Quantum Max Cut on a graph with 7 vertices and 11 edges

On 7 qubits, hᵢⱼ = (1 − SWAPᵢⱼ)/2 projects on a singlet. Bound the top eigenvalue λ of Σ hᵢⱼ over the 11 edges 1–2, 1–4, 2–3, 2–4, 3–4, 3–7, 4–5, 4–6, 5–6, 5–7, 6–7.

Bounds are rounded outwards (lower ones down, upper ones up). Percentages come from the printed bounds, and the share of λ that the matching achieves is rounded down.

Any state's score bounds λ from below. A maximum cut, {1,3,5,6} | {2,4,7}, misses 2–4, 5–6, and scores 9/2 as a product state. Singlets on the matching 2–3, 4–6, 5–7 leave 1/4 on the other edges, and score 3 + 8/4 = 5.

From above, a star of d edges has Σh ≤ (d+1)/2, so the positive parts of 2⟨h⟩ − 1 form a fractional matching. Its dual, yᵢ + yⱼ ≥ 1 with y = 1/2 on every vertex, gives λ ≤ (11 + 3.5)/2 = 7.25.

Squares of Hermitian operators are nonnegative, and expand by h² = h and {hᵢⱼ, hᵢₖ} = (hᵢⱼ + hᵢₖ − hⱼₖ)/2.
  (8 − 5(h₁₂ + h₂₃) − 4h₂₄)² = 64 − 32.5(h₁₂ + h₂₃) − 28h₂₄ − 12.5h₁₃ − 10(h₁₄ + h₃₄), weight 18
  (2 − (h₂₃ + h₃₄ + h₃₇))² = 4 − 2(h₂₃ + h₃₄ + h₃₇) − 0.5(h₂₄ + h₂₇ + h₄₇), weight 164
  (6 − 2(h₁₄ + h₃₄) − 3(h₄₅ + h₄₆))² = 36 − 12(h₁₄ + h₃₄) − 16.5(h₄₅ + h₄₆) − 2h₁₃ − 3(h₁₅ + h₁₆ + h₃₅ + h₃₆) − 4.5h₅₆, weight 34
  (7 − 3h₃₇ − 4(h₅₇ + h₆₇))² = 49 − 21h₃₇ − 26(h₅₇ + h₆₇) − 6(h₃₅ + h₃₆) − 8h₅₆, weight 28
  (3 − 2(h₁₂ + h₁₄ + h₂₄))² = 9 − 6(h₁₂ + h₁₄ + h₂₄), weight 55
  (3 − 2(h₄₅ + h₄₆ + h₅₆))² = 9 − 6(h₄₅ + h₄₆ + h₅₆), weight 59
  (3 − 2(h₅₆ + h₅₇ + h₆₇))² = 9 − 6(h₅₆ + h₅₇ + h₆₇), weight 31
The weighted sum is ≥ 0, with constant 18×64 + 164×4 + 34×36 + 28×49 + 55×9 + 59×9 + 31×9 = 5709. Dropping non-edges, each coefficient of −h should reach 916:
  1–2: 18×32.5 + 55×6 = 915, short by 1
  1–4: 18×10 + 34×12 + 55×6 = 918
  2–3: 18×32.5 + 164×2 = 913, short by 3
  2–4: 18×28 + 164×0.5 + 55×6 = 916
  3–4: 18×10 + 164×2 + 34×12 = 916
  3–7: 164×2 + 28×21 = 916
  4–5, 4–6: 34×16.5 + 59×6 = 915, short by 1 each
  5–6: 34×4.5 + 28×8 + 59×6 + 31×6 = 917
  5–7, 6–7: 28×26 + 31×6 = 914, short by 2 each
Since h ≤ 1, λ ≤ (5709 + 10)/916 < 6.2435.

Diagonalization certifies 5.92983 ≤ λ ≤ 5.92984. Measured from the lower end, the stars are 22% off and these squares 5.3%. At level k of a hierarchy, a semidefinite program finds the best sum of squares of degree-k polynomials in Paulis or swaps:
  Pauli level 1 (16 moments): λ ≤ 8.0001, 35% off
  swap level 1 (81 moments): λ ≤ 5.9728, 0.72% off
  Pauli level 2 (81 moments): λ ≤ 5.9348, 0.084% off
  swap level 2 (141 moments, 0.9 s): λ ≤ 5.92984, <0.001% off

Uncertified ⟨h⟩ at swap level 1 (in brackets, the top eigenstate), for one edge of each symmetry class: 0.82 (0.84) on 1–2, 0.53 (0.50) on 1–4, 0.64 (0.63) on 2–3, 0.10 (0.09) on 2–4, 0.57 (0.59) on 3–4, 0.65 (0.59) on 3–7, 0.62 (0.66) on 4–5, 0.14 (0.00) on 5–6, 0.63 (0.68) on 5–7. The relaxation puts 7.570 on the 21 pairs within {1…7}, where a total spin ≥ 1/2 allows (7 − 1)(7 + 3)/8 = 7.5. That constraint alone gives 5.9553, closing 41% of the gap.

Total spin 7/2 scores 0. For each lower total spin S, the top eigenvalue, and its bound from swap level 1 with ⟨hS²⟩ = S(S+1)⟨h⟩ imposed:
  S = 5/2, irrep [6,1], dimension 7 − 1 = 6: 3.145; bound 3.145
  S = 3/2, irrep [5,2], dimension 21 − 7 = 14: 5.019; bound 5.030
  S = 1/2, irrep [4,3], dimension 35 − 21 = 14: 5.930; bound 5.950
Only S = 1/2 has a bound reaching λ.

By the printed squares alone, the matching achieves 5/6.2435 ≥ 80.0% of λ.